20 free fermions in a floor plan of eleven rectangles

A · B ·
C D E F
G H I ·
J K · ·

The lettered columns are 3, 3, 2 and 1 wide, and the rows, from the top, 2, 1, 2 and 2 high. Spinless fermions fill the lowest 20 levels λₙ of the continuum −∇² in their union, which has hard walls. Bound each level and the total energy. Do these levels obey Pólya's conjecture?

Bounds are rounded outwards (lower ones down, upper ones up), and the levels' ratios to Pólya's bound are rounded down. Gaps and percentages come from the printed bounds.

With area 47, the Li–Yau bound on the sum is 2π×20²/47 ≥ 53.47. Cutting the region into rectangles, and freeing each side that isn't entirely wall, lowers every level. A rectangle's levels are π² times the sum of (half-waves/length)² along x and y:

piece | size | hard on | levels/π²
A | 3×2 | left, right, top | (1/3)² + (1/4)² = 25/144; (2/3)² + (1/4)² = 73/144; too high: (1/3)² + (3/4)² = 97/144
B | 2×2 | left, right, top | (1/2)² + (1/4)² = 5/16; too high: (1/2)² + (3/4)² = 13/16
CDGHJK | 6×5 | left, bottom | (1/12)² + (1/10)² = 61/3600; (1/4)² + (1/10)² = 29/400; (1/12)² + (3/10)² = 349/3600; (1/4)² + (3/10)² = 61/400; (5/12)² + (1/10)² = 661/3600; (1/12)² + (1/2)² = 37/144; (5/12)² + (3/10)² = 949/3600; (1/4)² + (1/2)² = 5/16; (7/12)² + (1/10)² = 1261/3600; (5/12)² + (1/2)² = 61/144; (7/12)² + (3/10)² = 1549/3600; (1/12)² + (7/10)² = 1789/3600; (1/4)² + (7/10)² = 221/400; too high: (3/4)² + (1/10)² = 229/400
EI | 2×3 | bottom | 0 + (1/6)² = 1/36; 0 + (1/2)² = 1/4; (1/2)² + (1/6)² = 5/18; (1/2)² + (1/2)² = 1/2; too high: 0 + (5/6)² = 25/36
F | 1×1 | right, bottom, top | too high: (1/2)² + 1 = 5/4

Hard partitions raise every level:

piece | size | levels/π²
A | 3×2 | (1/3)² + (1/2)² = 13/36; (2/3)² + (1/2)² = 25/36; too high: (1/3)² + 1 = 10/9
BEI | 2×5 | (1/2)² + (1/5)² = 29/100; (1/2)² + (2/5)² = 41/100; (1/2)² + (3/5)² = 61/100; too high: (1/2)² + (4/5)² = 89/100
CDGHJK | 6×5 | (1/6)² + (1/5)² = 61/900; (1/3)² + (1/5)² = 34/225; (1/6)² + (2/5)² = 169/900; (1/3)² + (2/5)² = 61/225; (1/2)² + (1/5)² = 29/100; (1/6)² + (3/5)² = 349/900; (1/2)² + (2/5)² = 41/100; (1/3)² + (3/5)² = 106/225; (2/3)² + (1/5)² = 109/225; (2/3)² + (2/5)² = 136/225; (1/2)² + (3/5)² = 61/100; (1/6)² + (4/5)² = 601/900; (5/6)² + (1/5)² = 661/900; (1/3)² + (4/5)² = 169/225; (2/3)² + (3/5)² = 181/225; too high: (5/6)² + (2/5)² = 769/900
F | 1×1 | too high: 1 + 1 = 2

Crouzeix–Raviart levels μₙ on triangles of diameter at most h give 1/λₙ ≤ 1/μₙ + (0.1893h)² (Liu). This proves λ₂₇ ≥ 9.29, which lets the Lehmann–Goerisch method turn 26 piecewise polynomial Ritz functions into lower bounds. Level by level, there are four lower bounds and two upper ones:

n | ≥ cut | ≥ enclosing 9×7 box | ≥ Liu | ≥ Lehmann | ≤ Ritz | ≤ partitioned
1 | 0.167 | 0.323 | 0.588 | 0.59078 | 0.59079 | 0.669
2 | 0.274 | 0.688 | 1.160 | 1.16900 | 1.16901 | 1.492
3 | 0.715 | 0.927 | 1.475 | 1.48590 | 1.48591 | 1.854
4 | 0.956 | 1.293 | 1.833 | 1.84786 | 1.84787 | 2.676
5 | 1.505 | 1.298 | 2.154 | 2.16730 | 2.16731 | 2.863
6 | 1.713 | 1.902 | 2.675 | 2.70502 | 2.70504 | 2.863
7 | 1.812 | 1.934 | 2.802 | 2.82348 | 2.82349 | 3.565
8 | 2.467 | 2.150 | 3.419 | 3.45475 | 3.45477 | 3.828
9 | 2.535 | 2.300 | 3.663 | 3.70868 | 3.70870 | 4.047
10 | 2.601 | 2.755 | 3.808 | 3.85078 | 3.85081 | 4.047
11 | 2.741 | 2.909 | 4.287 | 4.33727 | 4.33729 | 4.650
12 | 3.084 | 3.247 | 4.379 | 4.43691 | 4.43697 | 4.782
13 | 3.084 | 3.344 | 5.019 | 5.08849 | 5.08855 | 5.966
14 | 3.457 | 3.710 | 5.098 | 5.17280 | 5.17296 | 6.021
15 | 4.180 | 3.762 | 5.445 | 5.52693 | 5.52708 | 6.021
16 | 4.246 | 3.851 | 5.699 | 5.79076 | 5.79084 | 6.591
17 | 4.904 | 4.319 | 6.114 | 6.21244 | 6.21273 | 6.854
18 | 4.934 | 4.587 | 6.357 | 6.47320 | 6.47383 | 7.249
19 | 5.003 | 4.858 | 6.692 | 6.82130 | 6.82159 | 7.414
20 | 5.452 | 5.157 | 6.951 | 7.09313 | 7.09398 | 7.940

Below, bracketing sums the cut and partitioned columns, and the finer Liu row and the last row sum theirs. The other rows are separate runs. Rows with a polynomial degree use Lehmann–Goerisch and Ritz, on meshes that are plain or graded towards the re-entrant corners. Liu's totals are compared with the last upper bound.

method | size | total ≥ | total ≤ | gap/upper | time
bracketing | 5 and 4 pieces | 55.8 | 91.4 | 39% | –
Liu, h = 0.90 | 436 edges | 66.53 | – | 18% | 80 ms
Liu, h = 0.23 | 7360 edges | 79.61 | – | 1.4% | 1.4 s
degree 2 | 125 functions | no bound, as Ritz value 26 is 10.67 | 86.66 | – | 10 ms
degree 3 | 304 functions | 77.4 | 81.4 | 4.9% | 50 ms
degree 3, graded | 832 functions | 79.0 | 81.2 | 2.7% | 0.1 s
degree 5, graded | 3896 functions | 80.7567 | 80.7596 | 0.0036% | 0.6 s

Pólya's λₙ ≥ 4πn/47 holds for all 20: in order, the levels are at least 2.20, 2.18, 1.85, 1.72, 1.62, 1.68, 1.50, 1.61, 1.54, 1.44, 1.47, 1.38, 1.46, 1.38, 1.37, 1.35, 1.36, 1.34, 1.34, 1.32 times as high. Summed, it would give 56.14, or 70% of the last upper bound.